Ising tree of seven spins with a mode that reaches one spin

With Pauli matrices X, Y, Z, and no cut-off on the quanta, whose energy is the unit,
H = h + a†a + gV(a + a†), g = 2,
h = Z₁ + Z₂ + Z₃ + Z₄ + Z₅ + Z₆ + Z₇ + 0.5(Z₁Z₂ + Z₂Z₃ + Z₃Z₄ + Z₄Z₅ + Z₅Z₆ + Z₅Z₇),
V = X₅.
Enclose the lowest energy E.

Bounds, which may include a small safety margin, are rounded outwards (lower ones down, upper ones up). Gaps come from the printed numbers.

h has the lowest level −5.000. With |A|² = A†A, dropping |a + gV|² leaves h − 4V² ≥ −9.000, where
V² = 1.
The bound ignores the commutators
C = [h, V] = 2iY₅ + i(Z₄Y₅ + Y₅Z₆ + Y₅Z₇),
D = [V, C] = −4Z₅ − 2(Z₄Z₅ + Z₅Z₆ + Z₅Z₇),
C†C = 7 + 4(Z₄ + Z₆ + Z₇) + 2(Z₄Z₆ + Z₄Z₇ + Z₆Z₇).

Eigenstates have ⟨[H, Va]⟩ = ⟨(C − V)a − gV²⟩ = 0. Adding cg times this and its adjoint turns the square into |a + g(1 − c)V − gcC|², and leaves h − g²[(1 + c²)V² − c(1 − c)D + c²C†C]. Its lowest level, a lower bound on E for any c, is at least −8.847 at c = 0.02, −8.775 at 0.03, −8.641 at 0.05, −8.801 at 0.1 and −9.201 at 0.15 (near the best of eleven values tried, 40 ms in all). For c = 0.05 the operator is
h − 4.01V² + 0.19D − 0.01C†C = −4.08 + Z₁ + Z₂ + Z₃ + 0.96(Z₄ + Z₆ + Z₇) + 0.24Z₅ + 0.5(Z₁Z₂ + Z₂Z₃ + Z₃Z₄) + 0.12(Z₄Z₅ + Z₅Z₆ + Z₅Z₇) − 0.02(Z₄Z₆ + Z₄Z₇ + Z₆Z₇).

The adiabatic bound works with the coordinate q = (a + a†)/2 instead. The zero-point energy of an oscillator of frequency κ gives a†a ≥ (1 − κ²)q² − (1 − κ)/2, and what is left can be minimized at each q. The lowest level of h + 4qV is concave in q, so it lies above its chords, and its slope is at most 4 in size. At q = 0, ±0.4, …, ±2.4 it is at least −5.001, −6.177, −7.739, −9.326, −10.92, −12.516, −14.114. With κ = 0.05 the worst piece is −4.526 − 3.995q + 0.9975q² − 0.475, at q ≈ 2.003, so E ≥ −9.002. A finer and wider grid gives −9.001 at κ = 0.05, and a coherent state at q = 2 gives E ≤ −8.515.

Ritz gives −6.236 with 1 quantum, −6.999 with 2, −7.896 with 4, −8.456 with 8 and −8.516922 with 16. From below, E ≥ x if every 128×128 pivot Fₙ = h + n − x − (n + 1)g²VFₙ₊₁⁻¹V is positive, where a completed square shows Fₙ ≥ n/2 for large n. With that and Ritz at 37 quanta, E is in [−8.5169337, −8.5169336] (0.3 s). Relative to the shift from h's level (≈ 3.52) the gaps are 14% (square), 3.5% (commutator) and 14% (adiabatic).

uncertified means | h | D | C†C
lowest level at c = 0 | −5.00 | 2.00 | 1.00
at c = 0.05 | −5.00 | 2.00 | 1.00
Ritz state, with ⟨a†a⟩ ≈ 4.0 | −4.53 | 0.13 | 1.00

As g varies, with the lower bounds on the left:
g | square | commutator (c) | adiabatic (κ) | E | coherent state
0.5 | −5.250 | −5.188 (0.25) | −5.251 (0.6) | [−5.134, −5.133] | −4.999
1 | −6.000 | −5.751 (0.25) | −6.001 (0.25) | [−5.648, −5.647] | −5.562
1.5 | −7.250 | −6.891 (0.1) | −7.251 (0.1) | [−6.788, −6.787] | −6.777
2 | −9.000 | −8.641 (0.05) | −9.001 (0.05) | [−8.517, −8.516] | −8.515
3 | −14.000 | −13.541 (0.03) | −14.005 (0.05) | [−13.508, −13.507] | −13.506
4 | −21.000 | −20.641 (0.02) | −21.004 (0) | [−20.504, −20.503] | −20.503